# Bounds from the two-particle reduced Hamiltonian: 6 electrons in 5 orbitals of carbonyl ylide

Carbonyl ylide (C₂H₄O, SMILES C=[O+][CH2-], with its heavy atoms numbered from the left). Bond lengths in Å: C1–O, O–C3 1.29; C3–H6 1.08; C3–H7 1.07. We keep 6 electrons in 5 localized RHF/6-31G orbitals, and freeze the other 18. Filled in the mean field: 1 = σ(C3–H6), 2 = π(C1–O–C3), 3 = σ(C3–H7). Empty: 4 = σ*(C3–H7), 5 = σ*(C3–H6).

H = Σ h_pq E_pq + ½ Σ (pq|rs) (E_pq E_rs − δ_qr E_ps), where E_pq = a†_p↑ a_q↑ + a†_p↓ a_q↓. It is defined by these rounded integrals, in units of 10 millihartree, with h_pq = h_qp and (pq|rs) = (qp|rs) = (rs|pq). Any others are zero.
h11 = −279, h22 = −244, h33 = −279, h44 = −187, h55 = −188, h13 = −13, h14 = −1, h15 = −29, h34 = −29, h35 = −1, h45 = −1
(11|11) = 70, (11|22) = 30, (11|33) = 40, (11|44) = 40, (11|55) = 64, (22|22) = 59, (22|33) = 30, (22|44) = 30, (22|55) = 31, (33|33) = 70, (33|44) = 65, (33|55) = 41, (44|44) = 65, (44|55) = 41, (55|55) = 65
(12|12) = 1, (13|13) = 1, (14|14) = 2, (15|15) = 16, (23|23) = 1, (34|34) = 16, (35|35) = 2, (45|45) = 2
(11|13) = 1, (11|14) = −1, (11|15) = 1, (11|34) = 10, (11|35) = 3, (22|14) = −1, (22|15) = 5, (22|34) = 5, (22|35) = −1, (22|45) = −3, (33|13) = 1, (33|14) = 3, (33|15) = 10, (33|34) = 1, (33|35) = −1, (44|13) = 1, (44|14) = 2, (44|15) = 10, (44|34) = −1, (44|35) = −1, (44|45) = −1, (55|13) = 1, (55|14) = −1, (55|15) = −1, (55|34) = 10, (55|35) = 2, (55|45) = −1
(13|14) = 1, (13|15) = 1, (13|34) = 1, (13|35) = 1, (13|45) = 1, (14|34) = −1, (14|35) = 1, (14|45) = 2, (15|34) = 4, (15|35) = −1, (15|45) = −1, (34|45) = −1, (35|45) = 2

Proved bounds are rounded outwards, and the gaps between them come from the printed numbers. Means, estimates and other approximate numbers below are rounded one at a time, so a list of them can miss its exact total in the last digit, and one that shows as zero may just be small. The bounds and gains that are used to compare choices come from unrounded coefficients, so a proof with rounded ones can differ from them. Choices that are combined are tuned again together, so their gains do not simply add.

The aim is to bound the lowest energy E of 6 electrons from below, with a proof that diagonalizes only a two-particle matrix.

## A trial state

H is small enough to diagonalize numerically, so we use the ground state and its energy to choose a short trial state, allowing up to nine configurations and 36 determinants in all. For an upper bound, mix these configurations, where |↑2↓↑↓⟩ means a†_1↑ a†_2↑ a†_2↓ a†_3↓ a†_4↑ a†_5↓ acting on the vacuum, and so on:
φ1 = |22200⟩
φ2 = |22020⟩
φ3 = |02202⟩
φ4 = |↑2↑↓↓⟩ − 2|↑2↓↑↓⟩ + |↑2↓↓↑⟩ + |↓2↑↑↓⟩ − 2|↓2↑↓↑⟩ + |↓2↓↑↑⟩
The determinant |22200⟩ has the energy −2·279 − 2·244 − 2·279 + 70 + 59 + 70 + 4·30 + 4·40 + 4·30 − 2·1 − 2·1 − 2·1 = −1011. By the Slater–Condon rules, the lower triangle of ⟨φi|H + 1011|φj⟩ is
φ1: 0
φ2: 16, 179
φ3: 16, 0, 185
φ4: 24, 18, 18, 2322
Take ψ = 100 φ1 − 9 φ2 − 8 φ3 − φ4. Then ⟨ψ|H + 1011|ψ⟩ = −29927 and ⟨ψ|ψ⟩ = 10157, so E ≤ −1011 − 29927/10157 ≤ −1013.94.

## Putting every pair in the lowest pair state

Each of N particles belongs to N − 1 pairs, so H is the sum over all pairs of M/(N − 1), where M = h(1) + h(2) + (N − 1) v(1, 2) is Coleman's reduced Hamiltonian for two particles, and v is the repulsion. If M's lowest eigenvalue is m, then M − m is a sum of projectors on pair states, each of which contributes the square of an operator that removes a pair. There are N(N − 1)/2 pairs, so E ≥ N m/2.

Write s12 for the singlet pair state of orbitals 1 and 2, t12 for their triplets, and so on. The diagonal of M is 2 h_pp + (N − 1)(pp|pp) for s_pp, and h_pp + h_qq + (N − 1)((pp|qq) ± (pq|pq)) for s_pq and t_pq. All eigenvalues below include the off-diagonal elements too, and were bounded in exact arithmetic.

With N = 6 electrons, the diagonal is
s11 −208, s12 −368, s13 −353, s14 −256, s15 −67, s22 −193, s23 −368, s24 −281, s25 −277, s33 −208, s34 −61, s35 −252, s44 −49, s45 −160, s55 −51
t12 −378, t13 −363, t14 −276, t15 −227, t23 −378, t24 −281, t25 −277, t34 −221, t35 −272, t45 −180
Its lowest singlet and triplet eigenvalues are at least −382.15 and −392.04, so E ≥ −3·392.04 = −1176.12.

The same can be done with the 4 holes. The completely filled state has the energy −459. Holes repel each other as electrons do, and their one-particle matrix is minus the Fock matrix of that state, h′_pq = −h_pq − Σ_r (2 (pq|rr) − (pr|rq)):
h′11 = −119, h′22 = −55, h′33 = −123, h′44 = −210, h′55 = −211, h′13 = 5, h′14 = −2, h′15 = −18, h′34 = −18, h′35 = −2, h′45 = 9

With N = 4 holes, the diagonal is
s11 −28, s12 −81, s13 −119, s14 −203, s15 −90, s22 67, s23 −85, s24 −175, s25 −173, s33 −36, s34 −90, s35 −205, s44 −225, s45 −292, s55 −227
t12 −87, t13 −125, t14 −215, t15 −186, t23 −91, t24 −175, t25 −173, t34 −186, t35 −217, t45 −304
Its lowest singlet and triplet eigenvalues are at least −301.17 and −305.15, so E ≥ −459 − 2·305.15 = −1069.3.

Holes do better, so go on with holes. The bound is still about 55.4 below the upper bound.

## Limits on how the pairs can be distributed

From now on let s12 and t12 also stand for the mean numbers of hole pairs in those states, and n1 for the mean number of holes in orbital 1. Counting pairs gives 3 n1 = 2 s11 + Σ_q (s1q + t1q), over q ≠ 1. The bound lets all 6 pairs sit in one state, which fermions can't do. None of these quantities can be negative:
- 3 − Σ s, summed over all singlet states, which is half the excess of the total spin squared over its least value.
- 1 − n_p + s_pp, 2 − n_p − n_q + 2 s_pq and 6 − 3 n_p − 3 n_q + 2 t_pq, from squaring the operators that add a pair of holes (the D condition).
- n_p − 2 s_pp, n_p + s_pq − t_pq and 3 n_p − 3 s_pq − t_pq, from squaring the operators that flip a spin in p, or move a particle from p to q without or with a spin matrix (the G condition).
Subtracting any positive multiples of them from H only lowers it, and changes only the diagonal of M and a constant. Subtracting x s_pq or x t_pq lowers that element by 3x, and subtracting x n_p lowers each element by x for each of its particles in p.

Optimizing all 71 quantities together shows that they could raise the bound to about −1031.62 (computed, not proved), and we look for a short proof that comes close to that. We add a few quantities at a time, and stop when the rest would close little of the gap to the upper bound.

## Round 1

The bound so far would be reached by about these numbers of pairs, after sharing out any under 0.1 among the rest:
t45 = 6
They imply n ≈ (0.00, 0.00, 0.00, 2.00, 2.00), against (0.01, 0.00, 0.02, 1.98, 1.99) in ψ. By itself a quantity can help only if it is negative for these numbers, and it can be used most heavily if it is nearly zero in ψ. Each table has a selection of the quantities not yet subtracted. Of those that are clearly negative, it has up to seven that are most negative compared with their effect on M, and any with Σ s. Of those that are clearly positive, it has the one that is smallest in ψ. The last column is what each quantity would add alone, with the best multiples (computed, not proved).

| quantity | for these numbers | in ψ | gain |
| --- | --- | --- | --- |
| 3 − Σ s | 3.00 | 0.00 | 0.0 |
| 1 − n4 + s44 | −1.00 | 0.01 | 26.1 |
| 1 − n5 + s55 | −1.00 | 0.01 | 25.5 |
| 2 − n4 − n5 + 2 s45 | −2.00 | 0.00 | 1.4 |
| n4 + s45 − t45 | −4.00 | 0.01 | 2.8 |
| n5 + s45 − t45 | −4.00 | 0.02 | 2.8 |

Optimizing these together, and leaving out those that add little, leads us to subtract
1.6(3 − Σ s) + 22.1(1 − n4 + s44) + 20.5(1 − n5 + s55)

This leaves the constant 47.4 to pay, and the diagonal of M becomes
s11 −23.2, s12 −76.2, s13 −114.2, s14 −176.1, s15 −64.7, s22 71.8, s23 −80.2, s24 −148.1, s25 −147.7, s33 −31.2, s34 −63.1, s35 −179.7, s44 −242.3, s45 −244.6, s55 −242.7
t12 −87, t13 −125, t14 −192.9, t15 −165.5, t23 −91, t24 −152.9, t25 −152.5, t34 −163.9, t35 −196.5, t45 −261.4
Its lowest singlet and triplet eigenvalues are at least −262.81 and −262.84, so E ≥ −459 − 2·262.84 − 47.4 = −1032.08.

## Where the slack is

As we saw, all the quantities together give about −1031.62. They only change the diagonal of M. The full D, Q and G conditions, whose squares also mix different orbitals, would give about −1014.22 with the same limit on the spin (both computed, not proved).

The lower bound is at most 18.14 below the upper bound. Evaluating each nonnegative part in ψ shows where that slack lies.

| part | slack |
| --- | --- |
| 1.6(3 − Σ s) | 0.00 |
| 22.1(1 − n4 + s44) | 0.18 |
| 20.5(1 − n5 + s55) | 0.13 |
| the pairs above the lowest eigenvalue of M | 17.83 |

## Result

So −1032.08 ≤ E ≤ −1013.94 is proved for this Hamiltonian. The window is 18.14 wide (about 181 millihartree). Diagonalizing in floating point gives E ≈ −1014.15, which isn't part of the proof.

# The same method for 6 electrons in 5 orbitals of carbonyl ylide with its C3–H7 bond stretched to 1.70 Å

Carbonyl ylide (C₂H₄O, SMILES C=[O+][CH2-], with its heavy atoms numbered from the left), with its C3–H7 bond stretched from 1.07 to 1.70 Å. Bond lengths in Å: C1–O, O–C3 1.29; C3–H6 1.08. We keep 6 electrons in 5 localized RHF/6-31G orbitals, and freeze the other 18. Filled in the mean field: 1 = σ(C3–H6), 2 = π(C1–O–C3), 3 = σ(C3–H7). Empty: 4 = σ*(C3–H7), 5 = σ*(C3–H6).

H = Σ h_pq E_pq + ½ Σ (pq|rs) (E_pq E_rs − δ_qr E_ps), where E_pq = a†_p↑ a_q↑ + a†_p↓ a_q↓. It is defined by these rounded integrals, in units of 10 millihartree, with h_pq = h_qp and (pq|rs) = (qp|rs) = (rs|pq). Any others are zero.
h11 = −274, h22 = −239, h33 = −223, h44 = −194, h55 = −179, h13 = −10, h15 = −25, h34 = −36
(11|11) = 70, (11|22) = 30, (11|33) = 35, (11|44) = 37, (11|55) = 64, (22|22) = 60, (22|33) = 27, (22|44) = 29, (22|55) = 30, (33|33) = 52, (33|44) = 52, (33|55) = 34, (44|44) = 56, (44|55) = 36, (55|55) = 65
(12|12) = 1, (13|13) = 2, (14|14) = 2, (15|15) = 15, (34|34) = 17, (35|35) = 2, (45|45) = 2
(11|13) = −1, (11|14) = −3, (11|15) = 2, (11|34) = 11, (11|35) = 4, (22|14) = −1, (22|15) = 5, (22|34) = 7, (22|35) = −1, (22|45) = −3, (33|13) = 3, (33|14) = 3, (33|15) = 7, (33|34) = 1, (33|35) = −2, (44|13) = 2, (44|14) = 3, (44|15) = 8, (44|35) = −2, (44|45) = −1, (55|13) = −1, (55|14) = −2, (55|15) = −1, (55|34) = 11, (55|35) = 3, (55|45) = −1
(13|14) = 2, (13|15) = 2, (13|34) = 1, (13|45) = 1, (14|15) = 1, (14|45) = 1, (15|34) = 4, (15|35) = −2, (15|45) = −2, (34|35) = 1, (34|45) = −2, (35|45) = 1

The aim is to bound the lowest energy E of 6 electrons from below, with a proof that diagonalizes only a two-particle matrix.

## A trial state

H is small enough to diagonalize numerically, so we use the ground state and its energy to choose a short trial state, allowing up to nine configurations and 36 determinants in all. For an upper bound, mix these configurations, where |22↑0↓⟩ means a†_1↑ a†_1↓ a†_2↑ a†_2↓ a†_3↑ a†_5↓ acting on the vacuum, and so on:
φ1 = |22200⟩
φ2 = |22020⟩
φ3 = |02202⟩
φ4 = |↑2↑↓↓⟩ − |↑2↓↑↓⟩ − |↓2↑↓↑⟩ + |↓2↓↑↑⟩
φ5 = |22↑0↓⟩ − |22↓0↑⟩
φ6 = |02022⟩
φ7 = |220↑↓⟩ − |220↓↑⟩
The determinant |22200⟩ has the energy −2·274 − 2·239 − 2·223 + 70 + 60 + 52 + 4·30 + 4·35 + 4·27 − 2·1 − 2·2 = −928. By the Slater–Condon rules, the lower triangle of ⟨φi|H + 928|φj⟩ is
φ1: 0
φ2: 17, 78
φ3: 15, 0, 183
φ4: 16, 14, 14, 628
φ5: 4, −4, −4, −2, 158
φ6: 0, 15, 17, 16, 0, 261
φ7: 2, −16, 0, 12, 20, −2, 236
Take ψ = 50 φ1 − 10 φ2 − 4 φ3 − φ4 − φ5 + φ6 − φ7. Then ⟨ψ|H + 928|ψ⟩ = −13633 and ⟨ψ|ψ⟩ = 2625, so E ≤ −928 − 13633/2625 ≤ −933.19.

## Putting every pair in the lowest pair state

All eigenvalues below include the off-diagonal elements too, and were bounded in exact arithmetic.

With N = 6 electrons, the diagonal is
s11 −198, s12 −358, s13 −312, s14 −273, s15 −58, s22 −178, s23 −327, s24 −288, s25 −268, s33 −186, s34 −72, s35 −222, s44 −108, s45 −183, s55 −33
t12 −368, t13 −332, t14 −293, t15 −208, t23 −327, t24 −288, t25 −268, t34 −242, t35 −242, t45 −203
Its lowest singlet and triplet eigenvalues are at least −361.37 and −370.67, so E ≥ −3·370.67 = −1112.01.

The same can be done with the 4 holes. The completely filled state has the energy −501. Holes repel each other as electrons do, and their one-particle matrix is minus the Fock matrix of that state, h′_pq = −h_pq − Σ_r (2 (pq|rr) − (pr|rq)):
h′11 = −108, h′22 = −52, h′33 = −104, h′44 = −149, h′55 = −195, h′13 = 4, h′14 = −1, h′15 = −15, h′34 = −20, h′35 = −3, h′45 = 10

With N = 4 holes, the diagonal is
s11 −6, s12 −67, s13 −101, s14 −140, s15 −66, s22 76, s23 −75, s24 −114, s25 −157, s33 −52, s34 −46, s35 −191, s44 −130, s45 −230, s55 −195
t12 −73, t13 −113, t14 −152, t15 −156, t23 −75, t24 −114, t25 −157, t34 −148, t35 −203, t45 −242
Its lowest singlet and triplet eigenvalues are at least −241.24 and −245.41, so E ≥ −501 − 2·245.41 = −991.82.

Holes do better, so go on with holes. The bound is still about 58.6 below the upper bound.

## Limits on how the pairs can be distributed

From now on let s12 and t12 also stand for the mean numbers of hole pairs in those states, and n1 for the mean number of holes in orbital 1. Counting pairs gives 3 n1 = 2 s11 + Σ_q (s1q + t1q), over q ≠ 1. None of these quantities can be negative:
- 3 − Σ s, summed over all singlet states, which is half the excess of the total spin squared over its least value.
- 1 − n_p + s_pp, 2 − n_p − n_q + 2 s_pq and 6 − 3 n_p − 3 n_q + 2 t_pq, from squaring the operators that add a pair of holes (the D condition).
- n_p − 2 s_pp, n_p + s_pq − t_pq and 3 n_p − 3 s_pq − t_pq, from squaring the operators that flip a spin in p, or move a particle from p to q without or with a spin matrix (the G condition).
Subtracting x s_pq or x t_pq lowers that element by 3x, and subtracting x n_p lowers each element by x for each of its particles in p.

Optimizing all 71 quantities together shows that they could raise the bound to about −955.28 (computed, not proved), and we look for a short proof that comes close to that.

## Round 1

The bound so far would be reached by about these numbers of pairs, after sharing out any under 0.1 among the rest:
t35 = 0.27, t45 = 5.73
They imply n ≈ (0.00, 0.00, 0.09, 1.91, 2.00), against (0.01, 0.00, 0.08, 1.92, 1.98) in ψ. The last column is what each quantity would add alone, with the best multiples (computed, not proved).

| quantity | for these numbers | in ψ | gain |
| --- | --- | --- | --- |
| 3 − Σ s | 3.00 | 0.00 | 0.0 |
| 1 − n4 + s44 | −0.91 | 0.04 | 24.0 |
| 1 − n5 + s55 | −1.00 | 0.01 | 14.3 |
| 2 − n3 − n5 + 2 s35 | −0.09 | 0.01 | 0.4 |
| n3 + s35 − t35 | −0.18 | 0.00 | 0.8 |
| 2 − n4 − n5 + 2 s45 | −1.91 | 0.00 | 1.5 |
| n4 + s45 − t45 | −3.82 | 0.02 | 2.9 |
| n5 + s45 − t45 | −3.73 | 0.08 | 2.8 |

Optimizing these together, and leaving out those that add little, leads us to subtract
33.9(1 − n4 + s44) + 1.5(1 − n5 + s55)

This leaves the constant 35.4 to pay, and the diagonal of M becomes
s11 −6, s12 −67, s13 −101, s14 −106.1, s15 −64.5, s22 76, s23 −75, s24 −80.1, s25 −155.5, s33 −52, s34 −12.1, s35 −189.5, s44 −163.9, s45 −194.6, s55 −196.5
t12 −73, t13 −113, t14 −118.1, t15 −154.5, t23 −75, t24 −80.1, t25 −155.5, t34 −114.1, t35 −201.5, t45 −206.6
Its lowest singlet and triplet eigenvalues are at least −215.16 and −215.18, so E ≥ −501 − 2·215.18 − 35.4 = −966.76.

## Round 2

The bound so far would be reached by about these numbers of pairs, after sharing out any under 0.1 among the rest:
s45 = 0.69, s55 = 1.48, t35 = 1.45, t45 = 2.38
They imply n ≈ (0.00, 0.00, 0.48, 1.02, 2.49).

| quantity | for these numbers | in ψ | gain |
| --- | --- | --- | --- |
| 3 − Σ s | 0.83 | 0.00 | 0.0 |
| 2 − n1 − n5 + 2 s15 | −0.49 | 0.00 | 6.2 |
| 6 − 3 n1 − 3 n5 + 2 t15 | −1.48 | 0.00 | 8.0 |
| 6 − 3 n2 − 3 n5 + 2 t25 | −1.48 | 0.05 | 5.4 |
| 2 − n3 − n5 + 2 s35 | −0.98 | 0.01 | 0.4 |
| n3 + s35 − t35 | −0.97 | 0.00 | 0.4 |
| n4 + s45 − t45 | −0.67 | 0.02 | 0.0 |
| 3 n4 − 3 s45 − t45 | −1.38 | 0.04 | 0.5 |

Optimizing these together with the ones subtracted earlier, and leaving out those that add little, leads us to subtract, in all,
23(1 − n5 + s55) + 7.7(6 − 3 n1 − 3 n5 + 2 t15) + 3.7(n4 + s45 − t45) + 4.2(3 n4 − 3 s45 − t45)

This leaves the constant 69.2 to pay, and the diagonal of M becomes
s11 40.2, s12 −43.9, s13 −77.9, s14 −133.2, s15 3.2, s22 76, s23 −75, s24 −130.3, s25 −110.9, s33 −52, s34 −62.3, s35 −144.9, s44 −162.6, s45 −173.5, s55 −171.8
t12 −49.9, t13 −89.9, t14 −145.2, t15 −133, t23 −75, t24 −130.3, t25 −110.9, t34 −164.3, t35 −156.9, t45 −188.5
Its lowest singlet and triplet eigenvalues are at least −192.69 and −192.69, so E ≥ −501 − 2·192.69 − 69.2 = −955.58.

## Where the slack is

As we saw, all the quantities together give about −955.28. They only change the diagonal of M. The full D, Q and G conditions, whose squares also mix different orbitals, would give about −933.45 with the same limit on the spin (both computed, not proved).

The lower bound is at most 22.39 below the upper bound.

| part | slack |
| --- | --- |
| 23(1 − n5 + s55) | 0.15 |
| 7.7(6 − 3 n1 − 3 n5 + 2 t15) | 0.04 |
| 3.7(n4 + s45 − t45) | 0.06 |
| 4.2(3 n4 − 3 s45 − t45) | 0.17 |
| the pairs above the lowest eigenvalue of M | 21.97 |

## Result

So −955.58 ≤ E ≤ −933.19 is proved for this Hamiltonian. The window is 22.39 wide (about 224 millihartree). Diagonalizing in floating point gives E ≈ −933.40, which isn't part of the proof.